Casimir bounds for Fe₈ as a sulfide-bridged trigonal prism with both ends capped

Sites 1, 4, 5, 8 are Fe²⁺ (s = 2); sites 2, 3, 6, 7 are Fe³⁺ (s = 5/2). H = Σ J Sᵢ·Sⱼ over 15 bonds (model values, cm⁻¹):
J = 300 on 3–6
J = 200 on 1–2, 1–3, 2–3, 2–5, 4–7, 6–7, 6–8, 7–8
J = 150 on 2–4, 3–4, 5–6, 5–7
J = 50 on 1–4, 5–8
Bound E₀, the lowest of its 810,000 energies, by splitting H into solvable pieces.

Bounds are rounded outwards (lower ones down, upper ones up). Gaps, the slack and its shares come from the printed numbers.

If H is a sum of pieces, E₀ is at least the sum of their lowest eigenvalues. S(A) sums the spins on the sites A, so S(A)² = Σ s(s+1) + 2Σ Sᵢ·Sⱼ. Two such spins of sizes a and b, coupled to c (written a ⊗ b → c), have S(A)·S(B) = [c(c+1) − a(a+1) − b(b+1)]/2. Images are under (1 8)(2 7)(3 6)(4 5).

Minimizing each bond, E₀ ≥ −6×200×2×(5/2 + 1) − 2×50×2×(2 + 1) − 2×200×(5/2)×(5/2 + 1) − 4×150×2×(5/2 + 1) − 300×(5/2)×(5/2 + 1) = −19325. That would need S₃·S(1,2,4,6) = −2×7 − 2×8.75 = −31.5, below its minimum −25.

A star is a site with some of its neighbours. A linear program shares the couplings among stars:
  150 S₃·S(1,2,4,6) ≥ −150×(5/2)×(9 + 1) = −3750; likewise S₆·S(3,5,7,8)
  50 S₁·S(2,3,4) ≥ −50×2×(7 + 1) = −800; likewise S₈·S(5,6,7)
  50 S₂·S(1,3,5) ≥ −50×(5/2)×(13/2 + 1) = −937.5; likewise S₇·S(4,6,8)
  100 S₂·S(1,4,5) ≥ −100×(5/2)×(6 + 1) = −1750; likewise S₇·S(4,5,8)
  50 S₄·S(2,7) ≥ −50×2×(5 + 1) = −600; likewise S₅·S(2,7)
Pairs in several pieces get their full J: 100 + 2×50 = 200 on 1–2, 2–5; 150 + 50 = 200 on 1–3, 2–3; 100 + 50 = 150 on 2–4; 2×150 = 300 on 3–6 (and pairs equivalent by symmetry). So E₀ ≥ −2×3750 − 2×800 − 2×937.5 − 2×1750 − 2×600 = −15675. No weights do better: ⟨Sᵢ·Sⱼ⟩ = −5.5 on 1–2, 7–8; −6.5 on 1–3, 6–8; −4 on 1–4, 5–8; −6.25 on 2–3, 6–7; −5 on 2–4, 3–4, 5–6, 5–7; −7 on 2–5, 4–7; −7.25 on 3–6 obeys all such inequalities at this energy. But it makes S(1,2,3,4)² = 29.5 + 2×(−5.5 − 6.5 − 4 − 6.25 − 2×5) = −35, below its minimum 0.

Adding triangles and tetrahedra:
  75 S(1,2,3,4)² ≥ 0; likewise S(5,6,7,8)²
  25 S(1,2,3)² ≥ 0; likewise S(6,7,8)²
  −100 S₁·S₄ ≥ −100×2×2 = −400; likewise S₅·S₈
  200 S₂·S₅ ≥ −200×2×(5/2 + 1) = −1400; likewise S₄·S₇
  300 S₃·S₆ ≥ −300×(5/2)×(5/2 + 1) = −2625
Pairs in several pieces get their full J: 150 + 50 = 200 on 1–2, 1–3, 2–3; 150 − 100 = 50 on 1–4 (and pairs equivalent by symmetry). Subtract the squares' s(s+1) terms, 350×6 + 400×8.75 = 5600. So E₀ ≥ −2×400 − 2×1400 − 2625 − 5600 = −11825. Bicliques such as S(1,2)·S(3,4) gain nothing.

S(A)², S(B)² and S(A)·S(B) commute, so mixed pieces are solvable too, bonded or not:
  108 S₂·S(1,3,4,5) + 21 S(1,3,4,5)² is least at 5/2 ⊗ 11/2 → 3: 108×(−16.25) + 21×35.75 = −1004.25 [2 images]
  104 S₃·S(1,2,4,6) + 21 S(1,2,4,6)² is least at 5/2 ⊗ 6 → 7/2: 104×(−17.5) + 21×42 = −938 [2 images]
  −42 S₄·S(1,5,6,8) + 7.5 S(1,5,6,8)² is least at 2 ⊗ 11/2 → 15/2: −42×11 + 7.5×35.75 = −193.875 [2 images]
  −15 S(1,3)·S(5,8) + 12 S(1,3)² − 3.5 S(5,8)² is least at 5/2 ⊗ 4 → 13/2: −15×10 + 12×8.75 − 3.5×20 = −115 [2 images]
  −27 S(2,5)·S(3,6) + 19 S(2,5)² + 15.5 S(3,6)² is least at 1/2 ⊗ 0 → 1/2: −27×0 + 19×0.75 + 15.5×0 = 14.25 [2 images]
  15 S₃·S(1,2,6) + 3.5 S(1,2,6)² is least at 5/2 ⊗ 5 → 5/2: 15×(−15) + 3.5×30 = −120 [2 images]
  27 S₁·S(2,5) + 27 S(2,5)² is least at 2 ⊗ 3/2 → 1/2: 27×(−4.5) + 27×3.75 = −20.25 [2 images]
  −27 S₁·S(5,6) + 8 S(5,6)² is least at 2 ⊗ 5/2 → 9/2: −27×5 + 8×8.75 = −65 [2 images]
  −22 S₃·S(7,8) + 8 S(7,8)² is least at 5/2 ⊗ 5/2 → 5: −22×6.25 + 8×8.75 = −67.5 [2 images]
Pairs in several pieces get their full J: 108 + 42 + 27 + 16 + 7 = 200 on 1–2; 104 + 42 + 24 + 2×15 = 200 on 1–3; 2×42 + 15 − 7 − 42 = 50 on 1–4; 42 + 27 + 15 − 15 − 27 − 42 = 0 on 1–5; 42 + 15 + 7 − 15 − 22 − 27 = 0 on 1–6; 2×15 − 2×15 = 0 on 1–8; 108 + 104 + 15 − 27 = 200 on 2–3; 108 + 42 = 150 on 2–4; 108 + 54 + 38 = 200 on 2–5; 42 + 7 − 22 − 27 = 0 on 2–6; 104 + 42 + 16 + 15 − 27 = 150 on 3–4; 2×42 − 15 − 27 − 42 = 0 on 3–5; 2×104 + 2×31 + 2×15 = 300 on 3–6; 2×42 − 2×42 = 0 on 4–5 (and pairs equivalent by symmetry). Subtract the squares' s(s+1) terms, 365×8.75 + 396×6 = 5569.75. So E₀ ≥ −2×1004.25 − 2×938 − 2×193.875 − 2×115 + 2×14.25 − 2×120 − 2×20.25 − 2×65 − 2×67.5 − 5569.75 = −10589.

Any state's mean energy bounds E₀ from above. A collinear state with 3, 4, 5, 8 down frustrates 1–2, 3–4, 5–8, 6–7 and gives −1875 − 1250 − 5×1000 − 3×750 − 200 + 200 + 750 + 1000 + 1250 = −7375. In a coupled state Sᵢ acts as gᵢS(A) (projection theorem), with g = 1 at first. Joining A to B adds the energy K times the product S(A)·S(B), where K = Σ J gᵢgⱼ over the bonds between them:
  Align S(1,6) to 9/2: g = 4/9 for s = 2 and 5/9 for s = 5/2.
  Align S(2,7) to 5: g = 1/2.
  Align S(4,5) to 4: g = 1/2.
  S(1,6) with S₃, 9/2 ⊗ 5/2 → 2: product (6 − 24.75 − 8.75)/2 = −13.75, K = 200×(4/9) + 300×(5/9) = 2300/9, energy −31625/9; g scales by (24.75 − 13.75)/6 = 11/6 and −5/6.
  S(1,3,6) with S₈, 2 ⊗ 2 → 1: product (2 − 6 − 6)/2 = −5, K = 200×(55/54) = 5500/27, energy −27500/27; g scales by 1/2 and 1/2.
  S(1,3,6,8) with S(4,5), 1 ⊗ 4 → 5: product (30 − 2 − 20)/2 = 4, K = 50×(11/27)×(1/2) + 150×(−5/12)×(1/2) + 150×(1/2)×(55/108) + 50×(1/2)×(1/2) = 800/27, energy 3200/27; g scales by (2 + 4)/30 = 1/5 and 4/5.
  S(1,3,4,5,6,8) with S(2,7), 5 ⊗ 5 → 0: product (0 − 30 − 30)/2 = −30, K = 200×(11/135)×(1/2) + 200×(−1/12)×(1/2) + 2×150×(2/5)×(1/2) + 2×200×(2/5)×(1/2) + 200×(11/108)×(1/2) + 200×(1/10)×(1/2) = 160, energy −4800.
So E₀ ≤ −31625/9 − 27500/27 + 3200/27 − 4800 = −82925/9, with S = 0.

method | certified E₀ | relative gap to −9907.1
15 bonds | ≥ −19325.0 | 95.1%
+ 74 stars | ≥ −15675.0 | 58%
+ 10 triangles and tetrahedra | ≥ −11825.0 | 19%
+ 9 bicliques | ≥ −11825.0 | 19%
18 pieces as above | ≥ −10589.0 | 6.9%
best mixed pieces found (0.2 s) | ≥ −10563.4 | 6.6%
SDP, ⟨O†O⟩ ≥ 0 for O linear in the spins (16 moments, <0.1 s) | ≥ −11945.0 | 21%
SDP, O quadratic (230 moments, 0.1 s) | ≥ −10068.8 | 1.6%
collinear | ≤ −7375.0 | 26%
coupled | ≤ −9213.8 | 7.0%
matrix-product state (80 multiplets kept, S = 2, 2 s) | ≤ −9907.1 | 0

Uncertified ⟨Sᵢ·Sⱼ⟩, averaged over images, in the matrix-product state (coupled state in brackets): −3.95 (−1.36) on 1–2, −3.39 (−5.60) on 1–3, 3.72 (0.91) on 1–4, −1.80 (−0.14) on 2–3, −4.06 (−6.00) on 2–4, −6.01 (−6.00) on 2–5, −2.47 (0.09) on 3–4, −7.55 (−7.64) on 3–6. The last split's slack, −9907.1 + 10589 = 681.9, divides among its pieces by how far their means in that state (from unrounded correlations) exceed their minima:
piece | mean | minimum | share with images
−27 S(2,5)·S(3,6) + 19 S(2,5)² + 15.5 S(3,6)² | 98 | 14.25 | 25%
104 S₃·S(1,2,4,6) + 21 S(1,2,4,6)² | −881 | −938 | 17%
108 S₂·S(1,3,4,5) + 21 S(1,3,4,5)² | −955 | −1004.25 | 14%
27 S₁·S(2,5) + 27 S(2,5)² | 28 | −20.25 | 14%
−15 S(1,3)·S(5,8) + 12 S(1,3)² − 3.5 S(5,8)² | −90 | −115 | 7%
−22 S₃·S(7,8) + 8 S(7,8)² | −44 | −67.5 | 7%
−27 S₁·S(5,6) + 8 S(5,6)² | −44 | −65 | 6%
−42 S₄·S(1,5,6,8) + 7.5 S(1,5,6,8)² | −176 | −193.875 | 5%
15 S₃·S(1,2,6) + 3.5 S(1,2,6)² | −105 | −120 | 4%
Rounding makes the shares total 99%.